Barta's bound for the XY model on a 16-site fragment of the honeycomb lattice

For 16 spins 1/2, H = Σ (SᵢˣSⱼˣ + SᵢʸSⱼʸ) over 15 bonds: 1–4, 2–3, 2–5, 3–6, 4–9, 6–7, 7–10, 8–9, 8–11, 10–11, 10–12, 12–13, 13–14, 14–15, 15–16. Bound the lowest energy E with total Sᶻ = 0, and the step from E to the lowest energy with Sᶻ = 1.

Bounds are rounded outwards (lower ones down, upper ones up) unless marked “about”, and the stars' minima are rounded down. Errors and the step's range come from the printed bounds.

Rotating the sublattice {2,4,6,8,10,13,15} by π about z (Marshall) makes every exchange element −1/2, so E ≥ min Hψ/ψ for any ψ > 0 on the 12,870 configurations with 8 spins down. If a counts antiparallel bonds, ψ = 1 has Hψ/ψ = −0.5a. As a is at most 14 and averages 15×2×8×8/(16×15) = 8, −7 ≤ E ≤ −4.000.

Take ψ = tᵃ with t = 1.19. Exchanging an antiparallel bond's spins adds −½t^(the change in a) to the diagonal energy. The worst configuration at each a:
a | configurations | down spins of the worst | Hψ/ψ
14 | 18 | {3,4,5,7,8,10,13,15} | −½(1 + 5t⁻¹ + 8t⁻²) ≥ −5.426
13 | 90 | {2,3,4,7,8,10,13,15} | −½(t + 2 + 4t⁻¹ + 6t⁻²) ≥ −5.395
12 | 306 | {3,4,5,7,9,10,13,15} | −½(t² + 2t + 1 + 3t⁻¹ + 5t⁻²) ≥ −5.424
11 | 816 | {2,3,4,7,9,10,13,15} | −½(t² + 3t + 2 + 2t⁻¹ + 3t⁻²) ≥ −5.393
10 | 1590 | {1,5,6,7,8,11,13,15} | −½(2t² + 4t + 1 + t⁻¹ + 2t⁻²) ≥ −5.423
9 | 2280 | {2,3,4,7,9,10,14,15} | −½(2t² + 5t + 2) ≥ −5.392
8 | 2670 | {1,5,6,7,8,11,13,14} | −½(4t² + 4t) ≥ −5.213
7 | 2280 | {4…9,13,14} | −½(t³ + 4t² + 2t) ≥ −4.865
6 | 1590 | {2,4,5,7,9,10,12,13} | −½(t³ + 4t² + t) ≥ −4.270
5 | 798 | {1,2,4,5,7,9,10,12} | −½(t³ + 4t²) ≥ −3.675
4 | 342 | {1,3,4,6,7,9,10,12} | −½(t³ + 3t²) ≥ −2.967
3 | 72 | {1,2,3,4,6,7,8,9} | −½(t³ + t² + t) ≥ −2.146
2 | 18 | {1…7,9} | −½(t³ + t²) ≥ −1.551
So E ≥ −5.426. Raising t worsens the row a = 10, and lowering it a = 14. Numerically, those values of a hold 22% and 2.7% of the true state's weight.

For comparison, a star of d bonds with Sᶻ = m has its lowest level at −Δ/4 − ½√((d+1)²/4 + (Δ² − 1)m²) if |m| ≤ (d − 1)/2, where Δ = 0 is the zz coupling. Its polarized states, at Δd/4, lie higher. H is the sum of the stars of 2 and 3 bonds around {2,4,6,8,10,13,15}, with the minima −½√(1.5² − 1×0.5²) and −4/4, so E ≥ −6×0.708 − 1 = −5.248.

The eigenvector certifies −4.88181 ≤ E ≤ −4.88180. Barta's and Rayleigh's bounds, each optimized, with parameters counted after symmetry and errors relative to that upper end:
  tᵃ (1 parameter): −5.424 (11%) and −4.626 (5.2%)
  a factor per bond (5 parameters): −5.278 (8.1%) and −4.709 (3.5%)
  + pairs at distance 2 (10 parameters, 0.2 s): −5.157 (5.6%) and −4.826 (1.1%)
  + all pairs (24 parameters, 0.3 s): −4.914 (0.66%) and −4.8807 (0.023%)
Rayleigh's best t is about 1.377, and at its unrounded value Barta's bound is about −6.7.

With 7 spins down, such functions give [−4.862, −4.8203]. So by them alone the step lies between −4.862 + 4.8807 = 0.0187 and −4.8203 + 4.914 = 0.0937. That sector's eigenvector certifies [−4.82170, −4.82169], and the two eigenvectors narrow the difference to [0.0601, 0.06012].